16 s and d bosons between the O(6) and SU(3) limits: the lowest L = 8 level

In the interacting boson model of a nucleus, 16 bosons occupy one s and five d states. With n_d the number of d bosons, d̃_m = (−1)^m d_(−m) and T_k = [d† × d̃] coupled to rank k,
H = −Q·Q, Q = d†s + s†d̃ − 0.2 (√7/2) T₂,
in units of the quadrupole strength. Bound E, the lowest energy with angular momentum L = 8.

After allowing for any numerical error, bounds are rounded outwards (lower ones down, upper ones up), and gaps come from the printed numbers. In the pair matrices, diagonal elements are rounded down, and the others away from zero.

Q = 0.8 Q′ + 0.2 Q″ mixes generators of O(6) and SU(3), so Q·Q = 0.8 Q′·Q′ + 0.2 Q″·Q″ − 0.28 T₂·T₂. In the labels σ of O(6) and τ of O(5), Q′·Q′ = σ(σ + 4) − τ(τ + 3), while Q″·Q″ = C/2 − 3L(L + 1)/8 with the SU(3) Casimir C = λ² + μ² + λμ + 3λ + 3μ, and T₂·T₂ = [4n_d(n_d + 5) − 4τ(τ + 3) + L(L + 1)]/14. So at L = 8, H = f − 0.8 σ(σ + 4) − 0.1 C, with f = 0.4 n_d + 0.08 n_d² + 0.72 τ(τ + 3) + 6.84, and E is at least the sum of the parts' minima. This L allows τ = 4, 5, 6, 7, 8, … with n_d = τ, τ + 2, …, and f is least at n_d = 4, τ = 4. With σ ≤ 16 and C ≤ 32·35 (at λ = 32, μ = 0), E ≥ 29.88 − 256 − 112 ≥ −338.12. The first two parts both conserve τ, and together are tridiagonal in n_d, since σ(σ + 4) = 16·20 − P†P with P = d̃·d̃ − s². At τ = 4 the diagonal is (−120.52, −130.92, −127.88, −111.4, −81.48, −38.12, 18.68) and the off-diagonal −0.8·(√3432, √5400, √5712, √4560, √2520, √552), with no eigenvalue below −220.78. Next, τ = 5 has none below −211.56, τ = 6 none below −200.78 and τ = 7 none below −188.43, nor do the remaining τ. So E ≥ −220.78 − 112 ≥ −332.78.

H is also a sum over 120 pairs, once one-body terms are shared among 15 partners. On the pair states (s², d²) of spin 0, (sd, d²) of spin 2 and d² of spin 4, the pair Hamiltonian, rounded so that its lowest eigenvalues can only fall, is [−0.6667, −4.4722; −4.4722, −0.2827], [−2.4047, 0.7484; 0.7484, −0.1127] and −0.1827, with lowest eigenvalues ≥ −4.9511, −2.6275 and −0.1827. So E ≥ 120·(−4.9511) ≥ −594.14. Fixing ⟨L·L⟩ = 72 gives −384.06. That optimum is no state, since its unrounded moments give ⟨|d†s − s†d̃|²⟩ ≈ −283 and ⟨T₃·T₃⟩ ≈ −45.

Squares of one-body operators can't be negative, so they can be subtracted from H first, as can any multiple of L·L − 72, which vanishes in this sector. The best choice, rounded, is O₁†·O₁ + 1.05 T₃·T₃ + 0.265 (L·L − 72), with O₁ = −0.16 d†s + 0.2 s†d̃ + 0.03 (√7/2) T₂. The pair matrices become [−0.5248, −4.3291; −4.3291, 5.5796], [−2.5266, 0.7461; 0.7461, −0.4566] and −2.7682, with lowest eigenvalues ≥ −2.7695, −2.7675 and −2.7682. So E ≥ 120·(−2.7695) ≥ −332.34. Unrounded, the bound is −332.18. Reoptimized, it falls to −332.85 without the squares of rank 2 and −339.80 without T₃·T₃, while any other one kind can be left out to these digits.

The lowest L = 8 states of the three symmetry limits, and diagonalization (602 states), give upper bounds. The relaxations' moments are uncertified.
source | bound on E | ⟨n_d⟩ | ⟨n_d²⟩ | ⟨Q·Q⟩
U(5) vibrator | ≤ −160.51 | 4.00 | 16.00 | 160.52
O(6) γ-soft rotor | ≤ −293.90 | 7.88 | 65.74 | 293.90
SU(3) rotor | ≤ −293.53 | 10.71 | 118.09 | 293.53
diagonalization | ≤ −317.30 | 8.50 | 75.78 | 317.31
with squares (40 ms) | ≥ −332.18 | 8.14 | 76.87 | 332.18
pairs and L·L (20 ms) | ≥ −384.06 | 7.99 | 127.91 | 384.06
So −332.18 ≤ E ≤ −317.30, with the lower bound from the unrounded squares, which aren't printed. Relative to the quadrupole energy 317.31, the gaps are 6.6% for the separate Casimirs, 4.9% for the tridiagonal bound, 21% for pairs with ⟨L·L⟩ fixed and 4.7% with squares. Those last two fix only the mean of L·L, and mixing 3/44 of the true L = 32 level into the L = 0 one meets that at the energy (3/44)·(−21.92) + (41/44)·(−343.94) ≈ −321.98, which no positivity condition could exclude.

Two lower bounds and the upper bound, for even L up to 8:
L | tridiagonal | with squares | E ≤
0 | −361.03 | −351.06 | −343.94
2 | −357.41 | −349.50 | −341.58
4 | −351.50 | −345.85 | −336.22
6 | −343.29 | −340.09 | −328.06
8 | −332.78 | −332.18 | −317.30
E(2) − E(0) lies between −5.56 and 9.48, so these bounds don't order the two.